How small can Kr⁸⁺ be?

Kr⁸⁺ (nickel-like krypton) has 28 electrons and a fixed nucleus, with H = Σᵢ(−½∇ᵢ² − 36/rᵢ) + W (continuum, nonrelativistic, atomic units), where W sums 1/rᵢⱼ over 378 pairs. What do bounds on energies prove about ⟨Σrᵢ⟩, ⟨Σrᵢ²⟩ and ⟨Σ1/rᵢ²⟩ in an exact ground state, of energy E?

Bounds are rounded outwards (lower ones down, upper ones up), as are the two percentages that pin ⟨Σ1/rᵢ²⟩. The gap and percentages come from the printed numbers.

The Hartree–Fock determinant [Ar] 3d¹⁰ ¹S gives E ≤ −2734.0. So for an observable A and any number t, a lower bound L on H + tA gives, in the ground state, t⟨A⟩ ≥ L − E ≥ L + 2734.0. Smearing the 28 electrons to Gaussians of width s lowers their repulsion, and their difference from a screening charge (charges q shaped like exp(−r²/a²)) has a positive Coulomb energy. Dropping that square gives Onsager's inequality W ≥ Σᵢu(rᵢ) − D, with u(r) = maxₛ[Σq erf(r/√(a² + s²))/r − 1/(√(2π)s)] and D = ΣΣqq′/√(π(a² + a′²)). That leaves independent electrons, whose lowest levels we add up. At t = 0, (q, a) = (1.7, 0.042), (5.7, 0.12), (9.8, 0.33), (10.7, 0.56) gives D ≤ 993.90 (the unrounded sum of self-energies near 27.5, 108, 116, 81.6 and cross terms near 86.0, 56.5, 36.5, 180, 120, 182). At a few radii, with one term for each Gaussian and the smeared electron's self-energy last, adding the terms as rounded:

r | best s | u(r) | screened charge 36 − ru
0.02 | 0.029 | 36 + 52 + 33 + 22 − 14 = 129 | 33.4
0.05 | 0.037 | 27.0 + 48.6 + 33.1 + 21.5 − 10.8 = 119.4 | 30.0
0.1 | 0.053 | 16.4 + 41.0 + 32.1 + 21.2 − 7.5 = 103.2 | 25.7
0.2 | 0.087 | 8.5 + 26.9 + 29.0 + 20.5 − 4.6 = 80.3 | 19.9
0.5 | 0.18 | 3.40 + 11.39 + 18.42 + 16.49 − 2.22 = 47.48 | 12.3
1 | 0.39 | 1.70 + 5.70 + 9.74 + 10.29 − 1.02 = 26.41 | 9.6

Lower bounds on the filled levels of −½∇² − 36/r + u are 1s² −526.34, 2s² −74.78, 2p⁶ −68.89, 3s² −15.79, 3p⁶ −13.58, 3d¹⁰ −9.46, so E ≥ −1823.24 − 993.90 ≥ −2817.2. That gap, 83.2 or 3.0% of the upper bound's size, gets divided by t, so t can't be small, while a large t distorts the atom.

The virial theorem puts the kinetic energy at T ≤ 2817.2. Hardy's inequality gives ⟨Σ1/rᵢ²⟩ ≤ 8T ≤ 22538. Filling oscillator shells, 2 × 1.5 + 6 × 2.5 + 12 × 3.5 + 8 × 4.5 = 96, gives ⟨Σrᵢ²⟩ ≥ 96²/2T ≥ 1.63. Filling hydrogenic ones gives ⟨Σ1/rᵢ⟩ ≤ 2√((2/2 + 8/8 + 18/18)T) ≤ 184, so ⟨Σrᵢ⟩ ≥ 28²/184 ≥ 4.2. Adding tA to the one-electron potential, and refitting the screening, gives, around the best t:

A | t | L | ⟨A⟩
Σ1/rᵢ² | −0.02 | −2957.7 | ≤ 11185
Σ1/rᵢ² | −0.05 | −3235.4 | ≤ 10028
Σ1/rᵢ² | −0.1 | −4163.4 | ≤ 14294
Σ1/rᵢ² | 0.03 | −2647.2 | ≥ 2893
Σ1/rᵢ² | 0.07 | −2470.4 | ≥ 3765
Σ1/rᵢ² | 0.15 | −2215.0 | ≥ 3460
Σrᵢ | 50 | −2355.0 | ≥ 7.5
Σrᵢ | 100 | −1957.1 | ≥ 7.7
Σrᵢ | 200 | −1247.0 | ≥ 7.4
Σrᵢ² | 50 | −2606.4 | ≥ 2.55
Σrᵢ² | 100 | −2448.7 | ≥ 2.85
Σrᵢ² | 200 | −2189.1 | ≥ 2.72

With the term 100r², (q, a) = (1.6, 0.04), (4.9, 0.11), (11, 0.27), (10.5, 0.37) gives D ≤ 1253.10 and, per electron, the lower bounds 1s² −508.68, 2s² −57.73, 2p⁶ −51.93, 3s² 11.83, 3p⁶ 13.19, 3d¹⁰ 14.60, so H + tA ≥ −1195.60 − 1253.10 ≥ −2448.7. Hence ⟨Σrᵢ²⟩ ≥ (−2448.7 + 2734.0)/100 ≥ 2.85.

With the term 100r, (q, a) = (1.6, 0.04), (5, 0.11), (11.3, 0.26), (10, 0.36) gives D ≤ 1290.31 and, per electron, the lower bounds 1s² −501.51, 2s² −41.55, 2p⁶ −37.19, 3s² 34.29, 3p⁶ 35.28, 3d¹⁰ 36.23, so H + tA ≥ −666.70 − 1290.31 ≥ −1957.1. Hence ⟨Σrᵢ⟩ ≥ (−1957.1 + 2734.0)/100 ≥ 7.7.

The term −0.05/r² lowers the effective l of s states to √(¼ − 0.1) − ½ = −0.11. Then (q, a) = (1.8, 0.036), (5.9, 0.12), (9.4, 0.32), (10.9, 0.56) gives D ≤ 1029.89 and, per electron, the lower bounds 1s² −692.83, 2s² −89.05, 2p⁶ −71.38, 3s² −18.08, 3p⁶ −13.87, 3d¹⁰ −9.40, so H + tA ≥ −2205.42 − 1029.89 ≥ −3235.4. Hence ⟨Σ1/rᵢ²⟩ ≤ (−3235.4 + 2734.0)/(−0.05) ≤ 10028.

For comparison, per electron in the determinant's (not canonical) orbitals:

subshell | ⟨1/r²⟩ | ⟨r⟩ | ⟨r²⟩
1s | 2532 | 0.0424 | 0.00241
2s | 255 | 0.187 | 0.0413
2p | 84.4 | 0.162 | 0.0318
3s | 42.7 | 0.536 | 0.329
3p | 13.7 | 0.540 | 0.339
3d | 6.87 | 0.538 | 0.351
sum over all 28 | 6317 | 11.1 | 6.48

So ⟨Σ1/rᵢ²⟩, of which 1s supplies 80%, is pinned between 59% and 159% of the determinant's value. The bound on ⟨Σrᵢ⟩ reaches 69% (from T alone, 38%), and that on ⟨Σrᵢ²⟩, of which 3d supplies 54%, reaches 44% (from T alone, 25%). Neither gets an upper bound, since for t < 0 the energy is unbounded below.